A donor in a parabolic well and a parallel magnetic field

The confinement has ω_x = 0.25, and B = 0.2 lies along z. In effective atomic units and without spin, H = ½(p + A)² + 0.03125x² − 1/r, with A = (0, 0.2x, 0). Enclose E, the lowest level with odd parity under (x, y) → (−x, −y) and even parity under z → −z, in the 3D continuum.

Bounds, including intermediate ones, are rounded outwards (lower ones down, upper ones up), and each ε up to which W ≥ 0 is proved is rounded down. Gaps and percentages come from the printed numbers.

Expanded, H = H₀ − 1/r with H₀ = ½p² + 0.05125x² + 0.2x p_y. Its normal modes have Ω⁴ − 0.1025Ω² = 0, or Ω = 0 and 0.3202, and motion along z is free. So its spectrum in the sector starts at E₀ ≈ 0.1601.

By the diamagnetic inequality, 0.49(p + A)² − 1/r ≥ −0.5/0.98. The rest of H is at least 0.0177, so E ≥ −0.4926. Giving 0.3p² to the attraction puts its level n = 2 at −0.125/0.6. Then H₀ − 0.3p² has Ω⁴ − 0.041Ω² = 0, or Ω = 0 and 0.2025, so it's at least 0.1012. Together, E ≥ −0.1072. From above, the trial function r e^(−λr) with nℓ, m = 2p, −1 has ⟨H⟩ = 0.5λ² − 0.5λ − 0.1 + 0.15375/λ², and λ = 0.91 gives E ≤ 0.0448.

To prove E ≥ ε, show that H − ε has no negative eigenvalue. For a share t of the kinetic energy, write H − ε = [t(p² + λ²)/2 − 1/r] + W. The bracket is diagonal in the Sturmians, which are Coulomb functions with the common exponent λ and ⟨1/r⟩ = 1. Its entries are tλn − 1, with n = radial nodes + ℓ + 1, so only the first few are negative. If W ≥ 0, then W ≥ WP(PWP)⁻¹PW for any projector P (Aronszajn), and with P on a few Sturmians that leaves a finite matrix.

Now P takes all Sturmians with n ≤ N. The upper bound is Rayleigh–Ritz's in the same shells, with its own λ, and both are checked in interval arithmetic.
N | functions | λ | t | lower | upper | gap/binding | seconds, given λ
2 | 2 | 0.8 | 0.59 | −0.087 | 0.004 | 0.42 | 0.01
3 | 4 | 0.75 | 0.6 | −0.068 | −0.016 | 0.24 | 0.01
4 | 10 | 0.75 | 0.59 | −0.0635 | −0.043 | 0.096 | 0.02
6 | 28 | 0.75 | 0.576 | −0.0579 | −0.0521 | 0.027 | 0.02
8 | 60 | 0.75 | 0.57 | −0.0559 | −0.05397 | 0.0090 | 0.03
11 | 140 | 1.2 | 0.26 | −0.05479 | −0.05438 | 0.0019 | 0.07
15 | 336 | 1.5 | 0.177 | −0.054515 | −0.054477 | 1.8e-4 | 0.7
17 | 480 | 1.5 | 0.17 | −0.054494 | −0.054482 | 5.6e-5 | 0.7
With E₀ ≈ 0.1600781, the binding energy obeys 0.214560 ≤ E₀ − E ≤ 0.214573, and relative gaps use its lower end. The earlier lower bounds fall short of the best upper one by 204% (diamagnetic inequality) and 25% (shared kinetic energy). For a host like GaAs (mass 0.067, permittivity 12.5) the energy unit is 11.7 meV, so this level lies about 2.51 meV below E₀ at 1.35 T.

Keeping only the lowest angular momenta, at N = 11 and the same λ, with t searched afresh:
max ℓ | its weight in ψ at N = 17 (uncertified) | lower | upper
1 | 0.9442 | −0.083 | −0.026
3 | 0.0482 | −0.0626 | −0.0483
5 | 0.0063 | −0.0570 | −0.0529
7 | 0.0011 | −0.05525 | −0.05410

At N = 11 and λ = 1.2, a small t leaves more Sturmians with tλn < 1, and a large t makes W ≥ 0 fail sooner:
t | 1/(tλ) | W ≥ 0 is proved up to ε = | lower
0.03 | 27.8 | 0.1360 | none found
0.07 | 11.9 | 0.1039 | none found
0.1 | 8.33 | 0.0798 | −0.0590
0.26 | 3.21 | −0.0495 | −0.05479
0.43 | 1.94 | −0.1888 | −0.189

The best Ritz function's moments (uncertified), with the first trial's in brackets, are ⟨1/r⟩ ≈ 0.355 (0.455), ⟨x²⟩ ≈ 2.02 (3.62), ⟨y²⟩ ≈ 8.30 (3.62), ⟨z²⟩ ≈ 3.58 (1.81) and ⟨L_z⟩ ≈ −0.435 (−1.00).

Other levels, bounded the same way:
sector | level | lower | upper | level − E ≥ | ≤
even m, even in z | 1 | −0.46462 | −0.46461 | −0.41014 | −0.41011
even m, odd in z | 1 | −0.02354 | −0.02346 | 0.03094 | 0.03104
odd m, odd in z | 1 | 0.0652 | 0.0682 | 0.1196 | 0.1227

The sector's lowest level of H + gx² is concave in g, and its slope is the mean ⟨x²⟩. So the chords between lower bounds at ±g and E ≤ −0.054482 enclose that mean.
g | lower at g | lower at −g | mean ≥ | ≤
0.009 | −0.037537 | −0.074173 | 1.88 | 2.19
0.0009 | −0.052692 | −0.056320 | 1.988 | 2.043
0.00009 | −0.054312 | −0.054674 | 1.88 | 2.14